Completing the square for H₈⁷⁺ as a bicapped trigonal antiprism

Nuclei 1–3 (charge 1) are at height z = 0.4, 0.48 from the z axis, at azimuths 0°, 120° and 240°; nuclei 4–6 (charge 1) are at height z = −0.4, 0.48 from the z axis, at azimuths 60°, 180° and 300°; nucleus 7 (charge 1) is at (0,0,0.88); nucleus 8 (charge 1) is at (0,0,−0.88). They are held fixed. An electron in ℝ³, at distances r₁, …, r₈ from them, has H = −½Δ − 1/r₁ − … − 1/r₈ in atomic units. We bound its ground energy E from below by an inequality that holds point by point.

Bounds are rounded outwards (lower ones down, upper ones up). Gaps, and the percentages of them closed, come from the printed numbers.

For any real vector field F, ‖∇ψ + Fψ‖² ≥ 0 shows that E is at least the infimum of W = V + ½div F − ½|F|², V being H's potential. With unit vectors uᵢ pointing away from the nuclei, div uᵢ = 2/rᵢ. So F = u₁ + u₂ + u₃ + u₄ + u₅ + u₆ + u₇ + u₈ cancels V exactly, but reaches |F| = 8 far away and proves only E ≥ −32.

The point group D₃d makes the sites within {1–6} and {7,8} equivalent. The distances are
site | to 1 | to 2 | to 3 | to 4 | to 5 | to 6 | to 7 | to 8
1 | 0 | 0.831 | 0.831 | 0.933 | 1.25 | 0.933 | 0.679 | 1.37
7 | 0.679 | 0.679 | 0.679 | 1.37 | 1.37 | 1.37 | 0 | 1.76

Keep those cusps but let F = Σ fᵢuᵢ weaken with tᵢ = rᵢ/(rᵢ + 0.8). Then V + ½div F = Σ [(fᵢ − Zᵢ)/rᵢ + ½uᵢ·∇fᵢ], Zᵢ being the charges. Tuning the coefficients, and then searching among round ones nearby, gives
f₁ = 1 − 2t₁ − 2.5t₁² + t₁(t₂+t₃) + 0.5t₁(t₄+t₆) + t₁t₇ + 0.5t₁t₈,
f₇ = 1 − 0.5t₇ − 2t₇² + 0.5t₇t₈,
and the others by symmetry. Far away every t is 1, so Σ fᵢ = 6×1 + 2×(−1) = 4 and W = −8. At some nearer points, in floating point, with W from the two rounded columns before it:
point | all tᵢ | all fᵢ | V + ½div F | ½F² | W
centroid | 0.44 0.44 0.44 0.44 0.44 0.44 0.52 0.52 | 0.56 0.56 0.56 0.56 0.56 0.56 0.33 0.33 | −8.750 | 0.000 | −8.750
midway 1–7 | 0.30 0.46 0.46 0.58 0.61 0.58 0.30 0.66 | 0.82 0.46 0.46 0.37 0.33 0.37 0.77 −0.10 | −7.385 | 1.066 | −8.451
midway 1–2 | 0.34 0.34 0.47 0.51 0.56 0.56 0.40 0.62 | 0.73 0.73 0.42 0.49 0.38 0.38 0.60 0.05 | −8.083 | 0.584 | −8.667
midway 1–4 | 0.37 0.48 0.54 0.37 0.54 0.48 0.55 0.55 | 0.76 0.51 0.36 0.76 0.36 0.51 0.27 0.27 | −7.405 | 1.023 | −8.428
midway 1–8 | 0.46 0.53 0.53 0.36 0.48 0.36 0.59 0.46 | 0.58 0.42 0.42 0.71 0.42 0.71 0.15 0.48 | −8.249 | 0.394 | −8.643
At a nucleus W stays finite, but can depend on the direction of approach: −7.51 ± 0.76 at 1 and −7.93 ± 0.03 at 7. The lowest value that a search finds is −8.816, at the distances 1.1, 1.1, 1.5, 0.22, 1.0, 1.0, 1.5, 0.77 from the nuclei. Points prove nothing between them, so interval arithmetic covers space, up to symmetry, with about 30000 boxes, and proves W ≥ −8.82 in all of them and beyond. Hence E ≥ −8.82.

W is concave in the coefficients, so tuning them is a convex problem. The proved floors below come from unrounded coefficients, tuned with a penalty on their size and a margin far away to spare boxes; the last column is the optimum without those, on sample points and uncertified. If ten million boxes give no proof, the penalty is raised, and the table counts only the last try. Gaps are measured from the top of −8.5011 ≤ E ≤ −8.4997, which 17 Sturmian shells give in 4.5 s.
terms in fᵢ | coefficients | E ≥ | gap/(−E) | boxes | time | optimum
tᵢ | 2 | −11.7 | 38% | 1000 | 0.5 s | −11.6
up to tᵢ² | 4 | −10.7 | 26% | 10000 | 0.6 s | −10.6
up to tᵢ⁴ | 8 | −9.28 | 9.2% | 100000 | 1.3 s | −9.18
up to tᵢ², tᵢtⱼ | 12 | −8.68 | 2.1% | 1000000 | 18 s | −8.64
up to tᵢ³, tᵢtⱼ | 14 | −8.556 | 0.66% | 5000000 | 75 s | −8.549
up to tᵢ⁴, tᵢtⱼ, tᵢ²tⱼ, tᵢtⱼ² | 32 | −8.514 | 0.17% | 8000000 | 102 s | −8.509

From the optimum −10.6, two more powers of tᵢ close 68% of the gap, and the products tᵢtⱼ instead close 93%. Leaving out one product and its symmetric partners lowers the optimum −8.64 to −8.72 for t₁t₇ (0.679 apart), −8.68 for t₁t₄ (0.933 apart), −8.68 for t₁t₈ (1.37 apart) and −8.67 for t₁t₅ (1.25 apart), but widens the fourth row's optimal gap by under a fifth for t₁t₂ (0.831 apart) or t₇t₈ (1.76 apart).